Partition function of an Ising spin glass on a 3×3 grid with both diagonals

Spins σ = ±1 on sites a to i have H = −ΣJσσ′ over 20 bonds.
J = 1: ab, ad, ce, cf, de, ef, eg, ei, fh, fi, gh
J = −1: ae, bc, bd, be, bf, dg, dh, eh, hi
Bound ln Z at kT = 1.

Bounds are rounded outwards (lower ones down, upper ones up), and the gaps between them come from the printed numbers.

As a trial state, keep only the tree ab, be, ce, dg, dh, ef, ei, hi. Correlations multiply along it, with t = tanh(1) = 0.7616, so the other bonds' J⟨σσ⟩ are: ad via beih, −t⁵; ae via b, t²; bc via e, t²; bd via eih, t⁴; bf via e, t²; cf via e, t²; de via hi, t³; eg via ihd, −t⁴; eh via i, t²; fh via ei, −t³; fi via e, t²; gh via d, t². Gibbs–Bogoliubov adds (7t² − t⁵)/T to 9 ln 2 + 8 ln cosh(1), so ln Z ≥ 13.512. Retuning the tree's correlations gives 15.030, with be moving most, to −0.999.

If a random tree contains each bond with probability ρ, then H is the mean of tree models with couplings J/ρ, and convexity bounds ln Z from above. With the three trees
ad, be, cf, de, eg, ei, fi, hi
ab, bd, ce, dg, dh, ef, fh, fi
ae, bc, bf, de, ef, eh, gh, hi
equally likely, ln Z ≤ 9 ln 2 + (16/3) ln cosh(3) + (8/3) ln cosh(3/2) ≤ 20.836. Over all 17,745 spanning trees, ρ is the effective resistance: 137/455 on be, de, ef, eh; 34/91 on bd, bf, dh, fh; 83/195 on ae, ce, eg, ei; about 0.45 on ab, ad, bc, cf, dg, fi, gh, hi. The unrounded values give 20.760.

Any n sites can hold Σρ ≤ n − 1, and within that limit the best ρ evens out |J|/ρ. The densest part is the whole graph, with Σ|J| = 20 for eight tree bonds. So ln Z ≤ 9 ln 2 + 8 ln cosh(5/2) ≤ 20.747, whatever the signs.

Splitting Z by the relative signs of some spins merges them into one, which feels the sum of their fields. Each line bounds one branch's ln Z with its own best ρ, after any constant ΣJσσ′/T among the merged spins.
e = h: field −a − b + c + 2f + 2g; −1 + 8 ln 2 + 6 ln cosh(7/3) + ln cosh(1) ≤ 14.877
e = −h: field −a − b + c + 2d + 2i; 1 + 8 ln 2 + 6 ln cosh(7/3) + ln cosh(1) ≤ 16.877
e = h = d: field −2b + c + 2f + g; −1 + 7 ln 2 + 3 ln cosh(8/3) + 3 ln cosh(1) ≤ 11.0884
e = h = −d: field −2a + c + 2f + 3g; −1 + 7 ln 2 + ln cosh(3) + 4 ln cosh(9/4) + ln cosh(1) ≤ 12.8668
e = −h = d: field −2b + c − g + 2i; 3 + 7 ln 2 + 4 ln cosh(9/4) + 2 ln cosh(1) ≤ 14.9912
e = −h = −d: field −2a + c + g + 2i; −1 + 7 ln 2 + 5 ln cosh(2) + ln cosh(1) ≤ 10.9109
e = h = d = f: field −3b + 2c + g + i; 1 + 6 ln 2 + 2 ln cosh(3) + 3 ln cosh(1) ≤ 11.07889
e = h = d = −f: field −b + g − i; −3 + 6 ln 2 + 5 ln cosh(1) ≤ 3.32779
e = h = −d = f: field −2a − b + 2c + 3g + i; 1 + 6 ln 2 + ln cosh(3) + 3 ln cosh(7/3) + ln cosh(1) ≤ 12.85063
e = h = −d = −f: field −2a + b + 3g − i; −3 + 6 ln 2 + ln cosh(3) + 2 ln cosh(2) + 2 ln cosh(1) ≤ 6.98578
e = −h = d = f: field −3b + 2c − g + 3i; 3 + 6 ln 2 + 3 ln cosh(3) + 2 ln cosh(1) ≤ 14.95444
e = −h = d = −f: field −b − g + i; 3 + 6 ln 2 + 5 ln cosh(1) ≤ 9.32779
e = −h = −d = f: field −2a − b + 2c + g + 3i; −1 + 6 ln 2 + ln cosh(3) + 3 ln cosh(7/3) + ln cosh(1) ≤ 10.85063
e = −h = −d = −f: field −2a + b + g + i; −1 + 6 ln 2 + 2 ln cosh(2) + 3 ln cosh(1) ≤ 7.11024
The table sums Z over these branches and those of further splits, giving each its own retuned tree for the lower bound. The spins are picked greedily for the upper bound, in an untimed search. Gaps are relative to ln Z − 9 ln 2, which by enumeration is 8.863.
spins merged | ln Z ≥ | ln Z ≤ | gap | time
eh | 15.094 | 17.004 | 22% | 0.07 s
ehd | 15.100 | 15.137 | 0.42% | 0.1 s
ehdf | 15.101 | 15.106 | 0.056% | 0.1 s
ehdfb | 15.101 | 15.102 | 0.011% | 0.03 s

Of 16 rings of 3 bonds, abd, ade, deg, efh, egh and fhi are frustrated; of 29 rings of 4 bonds, 13 are frustrated. Enumeration gives the levels −14 (×2), −12 (×6), −10 (×8), −8 (×14), … and ln Z = 15.101. Bethe's choice ρ = 1 gives 14.914, which the bounds already show to be too low. At other temperatures, without branching, ln Z is bounded as follows.
T | tree ≥ | exact | reweighted ≤
4 | 6.68 | 6.92 | 7.71
2 | 8.76 | 8.99 | 11.33
1/2 | 28.74 | 28.75 | 40.70
1/4 | 56.69 | 56.69 | 80.70